The 4fφ level of SiH¹⁴⁺ at R = 0.4 bohr

An electron in ℝ³ has H = −½Δ − 14/r_A − 1/r_B in atomic units, with A and B fixed 0.4 apart. In ξ = (r_A+r_B)/0.4 and η = (r_B−r_A)/0.4, 4fφ has axial angular momentum m = 3, no node in ξ and no node in η. We enclose the 4fφ eigenvalue E.

Bounds are rounded outwards (lower ones down, upper ones up). Gaps and percentages come from the printed numbers, unless stated otherwise.

At R = 0 the level is the 4f state of charge 15, at −225/32. At large R, 4fφ becomes A's n = 4 parabolic state with n₁ = 0, n₂ = 0, at −49/8. The united-atom series −225/32 + (25/64)R² estimates −6.9688, without proof.

With E = −(25/2)p², 2r_Ar_B(H−E) splits into
X = −∂(ξ²−1)∂ + 9/(ξ²−1) + p²(ξ²−1) − 6ξ on ξ > 1 and Y = −∂(1−η²)∂ + 9/(1−η²) + p²(1−η²) − 5.2η on |η| < 1.
Let α be X's lowest eigenvalue, and β Y's lowest. Both grow with p, and they cancel at the p of 4fφ. So any p and λ with α ≥ λ ≥ −β prove E ≥ −(25/2)p², and the reverse inequalities prove the reverse.

For a lower bound take p = 0.75 and λ = −12.1, and put ν = 6/2p = 4 and x = 1.5(ξ−1). Expand in Laguerre functions, f = x^(3/2) e^(−x/2) Σ cₖLₖ⁽³⁾(x), whose squared norms go as the binomials C(k+3,3). X is the diagonal 3(k+2) − ν(ν−1) − 6, plus D†D with D = x d/dx + x/2 − 3, minus 6.75/(x+3). D†D is a sum of squares that link neighbouring k. The last term is −9/4 plus more squares, since f²x/(x+3) is the minimum of (f−d)² + xd²/3 over a second series d with coefficients dₖ. Dropping the squares that reach k ≥ 2 can only lower X + 12.1. It leaves a diagonal tail ≥ 3.85 and this form, exact in the proof and rounded here:
−2.15c₀² + 3.4c₁² + (1.5c₀ + 4c₁)² + 2.25(c₀ − d₀)² + 9(c₁ − d₁)² + 3(d₀ − d₁)².
Gaussian elimination, here and below on the exact form, gives the pivots 5.25 (d₀), 1.39 (c₀), 9.09 (d₁), 1.12 (c₁). Each negative one counts an eigenvalue under λ, and with no negative pivot, α ≥ −12.1.

On series Σ (2l+1)uₗPₗ⁽³⁾(η) of associated Legendre functions, Y − 12.1 has the form Σ C(l+3,6)[(2l+1)(l²+l−17.3)uₗ² + 5.2(l+4)(uₗ−uₗ₊₁)² + 0.5625(l+4)(l+5)(uₗ−uₗ₊₂)²/(2l+3)]. Dropping the squares that reach l ≥ 7 leaves a tail ≥ 38.7 and this symmetric 4×4 band matrix:
l | diagonal | to l+1 | to l+2 | pivot
3 | 2.8 | −36.4 | −3.5 | 2.80
4 | 523.5 | −291.2 | −25.77 | 50.3
5 | 5517 | −1310 | – | 3257
6 | 28309 | – | – | 27620
With no negative pivot, β ≥ 12.1 and E ≥ −(25/2)(0.75)² ≥ −7.032.

For an upper bound keep every square, but set the coefficients with k ≥ 2 or l ≥ 7 to zero, which can only raise α and β. At p = 0.745, λ = −12.15 and ν = 600/149, X + 12.15 gives
−2.329c₀² + 2.605c₁² + (1.527c₀ + 4c₁)² + 4(0.5268c₁)² + 2.25(c₀ − d₀)² + 9(c₁ − d₁)² + 3.020(d₀ − d₁)² + 15.10d₁²,
which is about −0.24 at (d₀, c₀, d₁, c₁) = (4, 9, 0, −2), so α < −12.15. Y − 12.15 gives Σ C(l+3,6)[(2l+1)(l²+l−17.35)uₗ² + 5.2(l+4)(uₗ−uₗ₊₁)² + 0.555025(l+4)(l+5)(uₗ−uₗ₊₂)²/(2l+3)], which is about −7.5 at (u₃, u₄, u₅, u₆) = (12, 1, 0, 0). So β < 12.15 and E < −6.937.

Keeping N Laguerre and L Legendre terms, and tuning p, gives these bounds on E. The spreads are the distances between the two bounds on α, and on β, at the true p.
N | L | α spread | β spread | lower | upper | gap/(−E) | time
0 | 0 | – | – | −12.0 | none | – | 6 ms
2 | 2 | 0.08 | 0.9 | −7.41 | −6.95 | 6.6% | 6 ms
2 | 4 | 0.08 | 0.0003 | −6.998 | −6.962 | 0.52% | 7 ms
3 | 4 | 0.0006 | 0.0003 | −6.97574 | −6.97529 | 0.0065% | 7 ms
4 | 6 | 3×10⁻⁵ | 2×10⁻⁸ | −6.975424 | −6.975410 | 0.00020% | 7 ms
5 | 6 | 3×10⁻⁶ | 2×10⁻⁸ | −6.9754166 | −6.9754153 | 1.9×10⁻⁵% | 8 ms
6 | 6 | 4×10⁻⁷ | 2×10⁻⁸ | −6.97541597 | −6.97541579 | 2.6×10⁻⁶% | 8 ms
The first row, with no squares, solves 8p + 3/p − 9/p² = 1.45. With long cuts but one whole group of squares omitted, the bound is −9.94 without 5.2(1−η) (43% too low), −7.66 without the differences of the dₖ (9.8% too low), −7.44 without D†D (6.7% too low) and −7.22 without p²(1−η²) (3.5% too low). The estimate −6.9688 was 0.095% too high.

Uncertified, the eigenfunctions of X and Y for 4fφ have ⟨ξ⟩ = 4.971, ⟨ξ²⟩ = 27.71, ⟨η⟩ = 0.143 and ⟨η²⟩ = 0.126. So ⟨1/r_A⟩ = 5(4.971 + 0.143)/(27.71 − 0.126) = 0.927, ⟨1/r_B⟩ = 5(4.971 − 0.143)/(27.71 − 0.126) = 0.875. Their unrounded values give ⟨−½Δ⟩ = 6.88 and, by the virial theorem, dE/dR = 0.25.

Going through the united atom's n = 4 shell, cuts that reach a gap of 0.01% before rounding give:
level | ξ, η nodes | p | N | L | E
4sσ | 3, 0 | 0.73 | 7 | 5 | [−6.7404, −6.7399]
4pσ | 2, 1 | 0.75 | 5 | 6 | [−7.0034, −7.0031]
4pπ | 2, 0 | 0.74 | 6 | 5 | [−6.8362, −6.8359]
4dσ | 1, 2 | 0.76 | 4 | 7 | [−7.2143, −7.2141]
4dπ | 1, 1 | 0.75 | 5 | 6 | [−7.0381, −7.0379]
4dδ | 1, 0 | 0.74 | 3 | 5 | [−6.9241, −6.9239]
4fσ | 0, 3 | 0.75 | 4 | 7 | [−7.0864, −7.0860]
4fπ | 0, 2 | 0.75 | 4 | 6 | [−7.0675, −7.0669]
4fδ | 0, 1 | 0.75 | 3 | 5 | [−7.0257, −7.0253]
4fφ | 0, 0 | 0.75 | 3 | 4 | [−6.9758, −6.9752]
This proves 4dσ < 4fσ < 4fπ < 4dπ < 4fδ < 4pσ < 4fφ < 4dδ < 4pπ < 4sσ.